Covering a molecule with small reduced density matrices: 6 electrons in 6 orbitals of BC⁻ at 2.80 Å

BC⁻, with its nuclei 2.80 Å apart along z. We keep 6 electrons in 6 localized ROHF/cc-pVDZ orbitals of the triplet, and freeze the other 6. Filled in the mean field: 1 = s(B), 2 = πx(B–C). Half filled: 3 = pz(C), 4 = py(C). Empty: 5 = πx*(B–C), 6 = py(B).

H = Σ h_pq E_pq + ½ Σ (pq|rs)(E_pq E_rs − δ_qr E_ps), where E_pq = a_p†a_q + b_p†b_q, and a and b annihilate up and down electrons. Our bounds are for this finite model, defined by these rounded integrals, with h_pq = h_qp, (pq|rs) = (qp|rs) = (rs|pq) and all others zero. All energies are in millihartree.
h11 = −1706, h22 = −1385, h33 = −1519, h44 = −1471, h55 = −1486, h66 = −1484, h13 = 27, h25 = 16, h46 = −7
(11|11) = 444, (11|22) = 352, (11|33) = 201, (11|44) = 181, (11|55) = 230, (11|66) = 445, (22|22) = 320, (22|33) = 236, (22|44) = 223, (22|55) = 262, (22|66) = 341, (33|33) = 545, (33|44) = 495, (33|55) = 462, (33|66) = 198, (44|44) = 557, (44|55) = 464, (44|66) = 180, (55|55) = 487, (55|66) = 226, (66|66) = 480
(12|12) = 66, (13|13) = 9, (14|14) = 1, (15|15) = 17, (16|16) = 93, (23|23) = 6, (24|24) = 4, (25|25) = 81, (26|26) = 17, (34|34) = 28, (35|35) = 24, (36|36) = 2, (45|45) = 24, (46|46) = 2, (56|56) = 5
(11|13) = 23, (11|25) = 89, (11|46) = 11, (22|13) = 9, (22|25) = 47, (22|46) = 4, (33|13) = −34, (33|25) = −105, (33|46) = −19, (44|13) = −31, (44|25) = −113, (44|46) = −24, (55|13) = −22, (55|25) = −98, (55|46) = −17, (66|13) = 23, (66|25) = 84, (66|46) = 12
(12|15) = 33, (12|23) = 4, (12|35) = 7, (13|25) = 19, (13|46) = 2, (14|16) = 4, (14|34) = −2, (15|23) = 3, (15|35) = 1, (16|34) = −3, (16|36) = 10, (23|35) = −10, (24|26) = 1, (24|45) = −10, (24|56) = 1, (25|46) = 10, (26|45) = 1, (26|56) = 9, (34|36) = −1, (45|56) = −2

We want to raise a lower bound on the energy E of the lowest triplet by treating small clusters of orbitals exactly. Which clusters should they be, and how much does it matter that they agree where they overlap? The variational 2-RDM (two-electron reduced density matrix) lower bound, or bootstrap, is a semidefinite program. Its unknowns are the one- and two-body moments (expectation values), and it minimizes ⟨H⟩ under conditions that the true state meets. The moments that it finds, the minimizer, need not be those of any state. They can be taken real, and averaged over spin rotations and the changes of orbitals' signs that leave H unchanged. For an open shell, averaging over rotations makes the program smaller but the bound weaker. We start with the sum rules ⟨N⟩ = 6, ⟨E_pq N⟩ = 6⟨E_pq⟩ and ⟨S²⟩ = 2, and with ⟨O†O⟩ ≥ 0 for every O that removes two electrons (the P condition), adds two (Q) or moves one (G). At each step we try several further conditions, and keep the cheapest that gains at least three quarters as much as the best.

For orbital 1, say, α1 = a1†a1, β1 = b1†b1, α1′ = 1 − α1, n1 = E11, q1 = n1 − 1, S1 is its spin, and z1, s1 and d1 project on zero, single and double occupation. A configuration lists the number of electrons in each orbital. The upper bound comes from a trial state, here the lowest triplet eigenvector, at −5061.069. Its main configurations, with their weights rounded down, are 211101 52.1%, 201111 42.3%, 211200 2.3%, 021111 1.6%, 201012 0.57%, 011121 0.29%. Numbers are computed in floating point unless they are called proved. Proved bounds are rounded outwards. Unproved energies and gains can be off by 1 in their last digit, as we round them so that they add up. Working uses the printed numbers, an expectation value given without working uses the unrounded moments, and a 0 may be a small number rounded.

Step 1. P, Q and G give −5104.423, which leaves a gap of 43.354. We show a few of the moments, rounded, in units of 10⁻³. We mostly pick ones that differ a lot from the trial state's, or that a test below depends on.
moment | meaning | trial state | minimizer
q2 | excess electrons in πx(B–C) | −416 | 97
q6 | excess electrons in py(B) | −19 | −348
s2 | πx(B–C) singly occupied | 549 | 629
s6 | py(B) singly occupied | 967 | 632
S3·S6 | spin correlation of pz(C) and py(B) | −381 | −54
E52 | an electron from πx(B–C) to πx*(B–C) | −465 | −256
E52² | a pair from πx(B–C) to πx*(B–C) | 0 | −250
Against the trial state, the minimizer changes the terms of H that move no electrons by +52.32. Among the others, it saves most on moving an electron from πx(B–C) to πx*(B–C) (−64.21), then a pair from πx(B–C) to πx*(B–C) (−20.23).

Erdahl's T1 condition is ⟨O†O + OO†⟩ ≥ 0 for any sum O of products of three annihilators. The three-body terms cancel. T2 is like T1, but for products of a creator followed by two annihilators. The negative eigenvalues of the whole T1 matrix, over spin orbitals, add up to −1338 in those units, with most weight on products of the orbitals 346 (7%), 156 (7%), 225 (7%) and 125 (6%). Those of T2 add up to −4098, led by 5†25 (3%), 1†13 (3%), 6†45 (3%) and 1†12 (3%).

To find the numbered tests, we scan thousands of simple inequalities at the minimizer, and pick a few that it breaks, favouring short ones with a large estimated gain.

(1) X = q2 + n5, the electrons in πx(B–C) and πx*(B–C) less 1, takes integer values, so X² ≥ X.
⟨X⟩ = ⟨q2 + n5⟩ = 97 + 491 = 588
⟨X²⟩ = ⟨1 + n5 − s2 + 2 d5 + 2 q2n5⟩ = 1000 + 491 − 629 + 2(70) + 2(−316) = 370
⟨½X(X − 1)⟩ = ½(370) − ½(588) = −109, which is impossible. The trial state gives 20.8.

(2) X = α2 + β2 + α5 + β5 − α1′ − 1 takes integer values, so X(X − 1) ≥ 0.
⟨½X(X − 1)⟩ = ⟨1 + 2 α1′ − α2 − β2 − α5 − β5 − α1′α2 − α1′β2 − α1′α5 − α1′β5 + α2β2 + α2α5 + β2α5 + α2β5 + β2β5 + α5β5⟩ = 1000 + 2(41) − 549 − 549 − 246 − 246 − 27 − 27 − 20 − 17 + 234 + 1 + 87 + 87 + 1 + 70 = −119, which is impossible. The trial state gives 2.

We can ask that a few orbitals have a positive reduced density matrix, with only the electron numbers and spins that the other orbitals can complete. Its higher moments are new unknowns, shared with any other condition on those orbitals.
A condition's cost is its number of Lagrange multipliers: one for an equation or inequality, and r(r + 1)/2 for each spin block with r rows, which makes 2034 for P, Q and G. Its least eigenvalue is that of its matrix at the current minimizer, in the moments' units, with a row for each distinct product of operators. Its gain is the rise in the bound when we add it and solve again. A density matrix has a row for each allowed state. Higher moments are chosen to make the least eigenvalue as large as possible, even where kept conditions share them.
We rank the small sets of orbitals by an estimate of their gain, and try the leading ones and a few others. Once we have kept two sets of four orbitals, we rank only sets of three, and try a set of four only if a test points to it or it was a runner-up in the last step.
condition | cost | least eigenvalue | gain
density matrix of {2,5} | 15 | −14 | 0.940
density matrix of {1,2,3} | 103 | −3.9 | 1.667
density matrix of {1,2,5} | 103 | −4.6 | 2.118
density matrix of {2,3,5} | 103 | −5.1 | 2.065
density matrix of {1,2,3,5} | 813 | −1.8 | 6.849
density matrix of {2,4,5,6} | 813 | −2.5 | 6.761
We keep the density matrix of {1,2,3,5}, and the gap falls to 36.505.

T2′ extends T2 by letting each of its two squares add its own single annihilators, on any of the same orbitals, to O. Braces limit O to some orbitals. Doublet or quartet limits O to that spin. An independent density matrix keeps its higher moments to itself, which matters only if it has two or more orbitals in common with another. Three-positivity is ⟨O†O⟩ ≥ 0 for every O with terms of degree one and three, with the three-body moments as new unknowns.
How much of that density matrix was needed? Each of these follows from it, and is tried in its place.
condition | cost | least eigenvalue | gain | part of its gain
T1 on {1,2,3,5} | 220 | −55 | 1.848 | 27%
quartet T2 on {1,2,3,5} | 300 | −26 | 1.144 | 17%
density matrices of {1,2,3}, {1,2,5}, {1,3,5} and {2,3,5} | 412 | −5.1 | 4.714 | 69%
independent density matrices of {1,2,3}, {1,2,5}, {1,3,5} and {2,3,5} | 412 | – | 4.574 | 67%
T2′ on {1,2,3,5} | 2928 | −82 | 3.998 | 58%
T1 on {1,2,3,5} plus T2′ on {1,2,3,5} | 3148 | – | 4.583 | 67%
three-positivity on {1,2,3,5} | 5732 | −43 | 6.103 | 89%

Step 2.
moment | meaning | trial state | minimizer
q2 | excess electrons in πx(B–C) | −416 | −15
q6 | excess electrons in py(B) | −19 | −281
z1 | s(B) empty | 20 | 27
S3·S6 | spin correlation of pz(C) and py(B) | −381 | −106
E52 | an electron from πx(B–C) to πx*(B–C) | −465 | −270

(3) This tests the amplitude for moving two electrons from s(B) and py(B) to pz(C) and py(C) with the T1 operators u = a1a6b6, v = a1a4b4 and w = a3a4b6, writing (u,v) for ⟨u†v + vu†⟩.
(u,u) = ⟨α1α6β6 + α1′α6′β6′⟩ = ⟨α1′ − α1′α6 − α1′β6 + α6β6⟩ = 30 − 19 − 22 + 6 = −5, which is already impossible
(v,v) = ⟨α1α4β4 + α1′α4′β4′⟩ = ⟨α1′ − α1′α4 − α1′β4 + α4β4⟩ = 30 − 20 − 8 + 23 = 25
(w,w) = ⟨α3α4β6 + α3′α4′β6′⟩ = ⟨1 − α3 − α4 − β6 + α3α4 + α3β6 + α4β6⟩ = 1000 − 473 − 439 − 360 + 265 + 208 + 280 = 481
(u,v) = ⟨a6†b6†b4a4⟩ = 4
(u,w) = ⟨a3†a4†a6a1⟩ = 37
(v,w) = ⟨a3†b6†b4a1⟩ = −22
For O = 11u − 2v − w, (O,O) = 121(−5) + 4(25) + 481 − 44(4) − 22(37) + 4(−22) = −1102, which is impossible. The trial state gives 1132.

(4) This tests the amplitude for moving an electron from s(B) to pz(C) with the T2 operators u = b1†a1b6, v = a3†a1a6 and w = b1†b3a6.
(u,u) = ⟨α1β1′β6 + α1′β1β6′⟩ = ⟨α1′ − α1′β1′ − α1′β6 + β1′β6⟩ = 30 − 27 − 22 + 19 = 0
(v,v) = ⟨α1α3′α6 + α1′α3α6′⟩ = ⟨α6 + α1′α3 − α1′α6 − α3α6⟩ = 360 + 17 − 19 − 137 = 221
(w,w) = ⟨β1′β3α6 + β1β3′α6′⟩ = ⟨1 − β1′ − β3 − α6 + β1′β3 + β1′α6 + β3α6⟩ = 1000 − 30 − 473 − 360 + 17 + 22 + 208 = 384
(u,v) = ⟨a3†b6†b1a6⟩ = −34
(u,w) = ⟨−a6†b3†b6a1⟩ = 34
(v,w) = ⟨a3†b3†b1a1⟩ = −1
For O = 16u + 2v − w, (O,O) = 256(0) + 4(221) + 384 + 64(−34) − 32(34) − 4(−1) = −1992, which is impossible. The trial state gives 1242.

condition | cost | least eigenvalue | gain if independent | gain
density matrix of {1,3,6} | 103 | −1.3 | 1.929 | 1.937
density matrix of {2,3,6} | 103 | 0.21 | 0.000 | 0.000
density matrix of {2,4,6} | 103 | −3.8 | – | 0.156
density matrix of {3,4,6} | 103 | −8.3 | – | 0.885
density matrix of {1,3,4,6} | 813 | −2.4 | 3.982 | 3.983
density matrix of {2,4,5,6} | 813 | −2.5 | 6.916 | 6.941
We keep the density matrix of {2,4,5,6}, and the gap falls to 29.564.

Step 3.
moment | meaning | trial state | minimizer
q2 | excess electrons in πx(B–C) | −416 | 67
z1 | s(B) empty | 20 | 38
S1·S6 | spin correlation of s(B) and py(B) | −1 | 9
S3·S6 | spin correlation of pz(C) and py(B) | −381 | 86
E52 | an electron from πx(B–C) to πx*(B–C) | −465 | −290

The negative eigenvalues of T1 add up to −384, led by 346 (26%), 356 (12%), 166 (9%) and 126 (9%). Those of T2 add up to −1376, led by 6†34 (10%), 3†46 (8%), 6†35 (6%) and 1†14 (6%).

(5) The spin of py(B) can couple to s(B) only while that holds one electron, and S1·S6 is −¾ in a singlet and ¼ in a triplet. So S1·S6 ≤ ¼ s1.
⟨¼ s1 − S1·S6⟩ = ¼(12) − 9 = −6, which is impossible. The trial state gives 1.7.

condition | cost | least eigenvalue | gain if independent | gain
density matrix of {1,6} | 15 | −2.9 | – | 0.927
density matrix of {1,2,4} | 103 | −0.35 | 0.042 | 0.085
density matrix of {1,3,6} | 103 | −1.8 | 2.803 | 2.850
density matrix of {1,4,6} | 103 | −1.4 | 1.800 | 1.817
density matrix of {3,4,6} | 103 | −9.2 | 1.932 | 2.000
density matrix of {1,3,4,6} | 813 | −2.8 | 6.515 | 6.672
The last addition has raised the gain of the density matrix of {1,3,6} from 1.937 to 2.850. We keep the density matrix of {1,3,4,6}, and the gap falls to 22.892.

Step 4.
moment | meaning | trial state | minimizer
q2 | excess electrons in πx(B–C) | −416 | 138
q6 | excess electrons in py(B) | −19 | −368
S2·S6 | spin correlation of πx(B–C) and py(B) | −134 | 65
S3·S6 | spin correlation of pz(C) and py(B) | −381 | −41
E52 | an electron from πx(B–C) to πx*(B–C) | −465 | −283
Against the trial state, the minimizer changes the terms of H that move no electrons by +50.92. Among the others, it saves most on moving an electron from πx(B–C) to πx*(B–C) (−49.36), then a pair from πx(B–C) to πx*(B–C) (−19.98), then a pair from s(B) to py(B) (−15.95).

(6) This tests the amplitude for moving an electron from πx(B–C) to πx*(B–C) with the T1 operators u = a1b2a6, v = a1b5a6 and w = a1a2b6.
(u,u) = ⟨α1β2α6 + α1′β2′α6′⟩ = ⟨α1′ − α1′β2 − α1′α6 + β2α6⟩ = 39 − 33 − 32 + 111 = 85
(v,v) = ⟨α1β5α6 + α1′β5′α6′⟩ = ⟨α1′ − α1′β5 − α1′α6 + β5α6⟩ = 39 − 9 − 32 + 124 = 122
(w,w) = ⟨α1α2β6 + α1′α2′β6′⟩ = ⟨α1′ − α1′α2 − α1′β6 + α2β6⟩ = 39 − 33 − 33 + 111 = 84
(u,v) = ⟨−b5†b2α1′ + b5†b2α6⟩ = −7 + (−71) = −78
(u,w) = ⟨−a2†b6†b2a6⟩ = 43
(v,w) = ⟨−a6†b5†b6a2⟩ = 34
For O = 7u + 6v − 5w, (O,O) = 49(85) + 36(122) + 25(84) + 84(−78) − 70(43) − 60(34) = −945, which is impossible. The trial state gives 4792.

condition | cost | least eigenvalue | gain if independent | gain
density matrix of {1,2,4} | 103 | 0.26 | 0.000 | 0.492
density matrix of {1,2,6} | 103 | 0.13 | 0.000 | 2.080
density matrix of {1,4,5} | 103 | 0.08 | 0.000 | 0.037
density matrix of {1,2,5,6} | 813 | −0.66 | 14.428 | 19.016
The last addition has raised the gain of the density matrix of {1,2,4} from 0.085 to 0.492. We keep the density matrix of {1,2,5,6}, and the gap falls to 3.876.

In one more step we solve with 3 conditions, but find none that narrows the gap, so we stop.

These four additions cost 3252. Leaving out each addition in turn would lose 3.793, 9.098, 4.266 and 19.016. For comparison, P, Q and G would leave 29.871 with the density matrices of all triples at a cost of 2060, or 36.881 with all of T1 at a cost of 2695, or 31.201 with all of T2′ at a cost of 30201.

For the member of the multiplet with Sz = S, which S₊ annihilates, instead of the average over rotations, P, Q and G alone would cost 5772 and leave an energy gap of 32.016.

For the conditions that we kept, the Lagrange multipliers write H as a constant plus terms with nonnegative expectation values (a sum-of-squares certificate, too long to print). Rounding them and the trial state, checking in exact arithmetic and rounding the result outwards proves −5064.945 ≤ E ≤ −5061.068.
Evaluating the certificate in the trial state shows where the remaining gap is, rounded so as to add up: 0.037 in P, 0.073 in Q, 0.953 in G, 0.545 in the density matrix of {1,2,3,5}, 0.553 in the density matrix of {2,4,5,6}, 0.968 in the density matrix of {1,3,4,6} and 0.747 in the density matrix of {1,2,5,6}.